Lattice gas on the trillium lattice, with V₁, V₂, V₃ and W

The infinite trillium lattice has sites (2,1,−1), (0,0,0), (−1,2,1), (1,−1,2), repeated with periods (4,0,0), (0,4,0) and (0,0,4), with metric R² = x² + y² + z². Each site has an occupation n = 0 or 1, and H = Σ V nᵢnⱼ + Σ W nᵢnⱼnₖ, counting each pair once, with couplings labelled by symmetry class. W acts on every image of the equilateral triangle (−2,1,−1), (0,0,0), (−1,2,1) (1 per site).

class | R² | example | pairs per site
1 | 6 | (2,1,−1) to (0,0,0) | 3
2 | 14 | (0,0,0) to (3,2,1) | 6
3 | 16 | (0,0,0) to (4,0,0) | 3

Bound the least energy per site E₀ at each density θ from 0 to 1, for (V₁, V₂, V₃, W) = (10, 5, −4, −3) and (12, 7, −2, −3).

With spatial averages θ = ⟨n⟩, P = ⟨nᵢnⱼ⟩ and T = ⟨nᵢnⱼnₖ⟩, the energy per site is E = 3V₁P₁ + 6V₂P₂ + 3V₃P₃ + WT. An inequality that holds in every state of a small cluster can be averaged over all the cluster's symmetry images. That makes it a linear constraint on these moments in any configuration, periodic or not. Below, a, b, c, … are the values on a cluster's sites, in order, and brackets give the classes of their pairs. Coexisting domains of two structures attain the chord between their points (θ, E). Kanamori's method proves a chord to be E₀ by writing E minus the chord as a sum of nonnegative terms.

For (10, 5, −4, −3), E = 30P₁ + 30P₂ − 12P₃ − 3T. A search of periodic cells suggests these structures, with moments (θ, P₁, P₂, P₃, T):
I: the empty lattice; (0, 0, 0, 0, 0); E = 0
II: particles only where x ≡ 0 mod 4 (4-site cell, space group R32); (1/4, 0, 0, 1/4, 0); E = −3
III: particles only where z ≡ 0 mod 2 (4-site cell, space group C222₁); (1/2, 1/6, 1/6, 1/2, 0); E = 4
IV: vacancies only where x ≡ 3 mod 4 (4-site cell, space group R32); (3/4, 1/2, 1/2, 3/4, 1/4); E = 81/4
V: the full lattice; (1, 1, 1, 1, 1); E = 45

On the pair a (0,0,0), b (4,0,0) [in class 3], L₁ = ⟨b(1−a)⟩ = θ − P₃ ≥ 0.
On the equilateral triangle a (−2,1,−1), b (0,0,0), c (−1,2,1) [all pairs in class 1; abc in T], ⟨ab(1−c) + ac(1−b) + bc(1−a)⟩ = 3P₁ − 3T, so L₂ = P₁ − T ≥ 0.
Chord I–II is exact, as E + 12θ = 12L₁ + 3L₂ + 27P₁ + 30P₂ ≥ 0.
On the tetrahedron a (0,0,0), b (3,2,1), c (1,3,2), d (2,1,3) [bc, bd, cd in class 1; ab, ac, ad in 2; bcd in T], L₃ = ⟨abd + abc + acd(1−b) + (1−a)(1−b)(1−c)(1−d)⟩ = 1 − 4θ + 3P₁ + 3P₂ − T ≥ 0.
Chord II–III is exact, as E − (28θ − 10) = 12L₁ + 10L₃ + 7T ≥ 0.
On (0,0,0), (4,0,0), (3,2,1) [bc in 1; ac in 2; ab in 3], the integer N = a−b+c has ⟨N⟩ = θ and ⟨N²⟩ = 3θ − 2P₁ + 2P₂ − 2P₃, so N(N−1) ≥ 0 gives L₄ = θ − P₁ + P₂ − P₃ ≥ 0.
On the sites of L₂, L₅ = ⟨(1−a)(1−b)(1−c)⟩ = 1 − 3θ + 3P₁ − T ≥ 0.
On the tetrahedron a (0,0,0), b (3,2,1), c (1,3,2), d (2,1,3) [bc, bd, cd in 1; ab, ac, ad in 2], N = a+b+c+d has ⟨N⟩ = 4θ and ⟨N²⟩ = 4θ + 6P₁ + 6P₂, so (N−2)(N−3) ≥ 0 gives L₆ = 3 − 8θ + 3P₁ + 3P₂ ≥ 0.
Chord III–IV is exact, as E − (65θ − 57/2) = (15/2)L₁ + (9/2)L₄ + 3L₅ + (17/2)L₆ ≥ 0.
On (0,0,0), (3,2,1) [in class 2], L₇ = ⟨(1−a)(1−b)⟩ = 1 − 2θ + P₂ ≥ 0.
On (2,1,−1), (0,0,0) [in class 1], L₈ = ⟨(1−a)(1−b)⟩ = 1 − 2θ + P₁ ≥ 0.
Chord IV–V is exact, as E − (99θ − 54) = 12L₁ + 3L₅ + 30L₇ + 21L₈ ≥ 0.

So at chemical potential μ the ground state has θ = 1/4 for −12 < μ < 28, θ = 1/2 for 28 < μ < 65 and θ = 3/4 for 65 < μ < 99. A linear program at fixed θ also bounds E₀, starting from the range that the one-site moment leaves each term alone (Fréchet's inequalities). The table gives its bound at the θ of II, III and IV as larger clusters are admitted, and the worst gap there, relative to the 61/8 by which III beats a random arrangement with the same θ, which has E = 93/8.

θ | 1/4 | 1/2 | 3/4 | gap
each term alone (Fréchet) | −15/4 | −15/2 | 75/4 | 151%
plus L on ≤ 3 sites | −3 | 1 | 81/4 | 39%
plus L on ≤ 4 sites | −3 | 4 | 81/4 | 0

For (12, 7, −2, −3), E = 36P₁ + 42P₂ − 6P₃ − 3T. The candidates are:
I: θ = 0, E = 0
II: θ = 1/4, E = −3/2
III: θ = 1/2, E = 10
VI: vacancies only where z ≡ 0, 1 mod 5 (20-site cell, space group P4₃2₁2); (3/5, 1/3, 4/15, 8/15, 1/5); E = 97/5
IV: θ = 3/4, E = 135/4
V: θ = 1, E = 69

Chord I–II is exact, as E + 6θ = 6L₁ + 3L₂ + 33P₁ + 42P₂ ≥ 0.
Chord II–III is exact, as E − (46θ − 13) = 3L₁ + 13L₃ + 3L₄ + 10T ≥ 0.
On (1,3,−2), (0,0,0), (3,2,1) [all pairs in class 2], (a+b+c−1)(a+b+c−2) ≥ 0 gives L₉ = 1 − 3θ + 3P₂ ≥ 0.
Chord III–VI is exact, as E − (94θ − 37) = 6L₄ + 3L₅ + 11L₆ + L₉ ≥ 0.
On (4,0,0), (−1,−2,1), (1,3,2) [ac in a further class 4, with R² = 22; ab, bc in a further class 5, with R² = 30], (a−b+c)(a−b+c−1) ≥ 0 gives θ + P₄ − 2P₅ ≥ 0. On the tetrahedron a (1,3,−2), b (0,0,0), c (4,0,0), d (3,2,1) [cd in 1; ab, ad, bd in 2; bc in 3; ac in 4], N = a+b−c+d has ⟨N⟩ = 2θ and ⟨N²⟩ = 4θ − 2P₁ + 6P₂ − 2P₃ − 2P₄, so (N−1)(N−2) ≥ 0 gives 1 − θ − P₁ + 3P₂ − P₃ − P₄ ≥ 0. On the tetrahedron a (2,1,−1), b (0,0,0), c (3,−2,1), d (1,3,2) [ab in 1; ac, ad, bc, bd in 2; cd in 5], N = a+b+c+d has ⟨N⟩ = 4θ and ⟨N²⟩ = 4θ + 2P₁ + 8P₂ + 2P₅, so (N−2)(N−3) ≥ 0 gives 3 − 8θ + P₁ + 4P₂ + P₅ ≥ 0. Adding these three with weights 1, 1 and 2 cancels P₄ and P₅ and leaves L₁₀ = 7 − 16θ + P₁ + 11P₂ − P₃ ≥ 0.
Chord VI–IV is not proved: E − ((287/3)θ − 495/13) = (74/13)L₄ + 3L₅ + (421/39)L₆ + (7/13)L₇ + (4/13)L₁₀ ≥ 0 falls 1/13 short, at moments (9/13, 6/13, 5/13, 8/13, 4/13) for which no structure was found.
Chord IV–V is exact, as E − (141θ − 72) = 6L₁ + 3L₅ + 42L₇ + 27L₈ ≥ 0.
So θ = 1/4 for −6 < μ < 46 and θ = 1/2 for 46 < μ < 94. This leaves out the structures next to an unproved chord.

The searches whose results were kept took 0.4 s, with candidate clusters and inequalities already listed.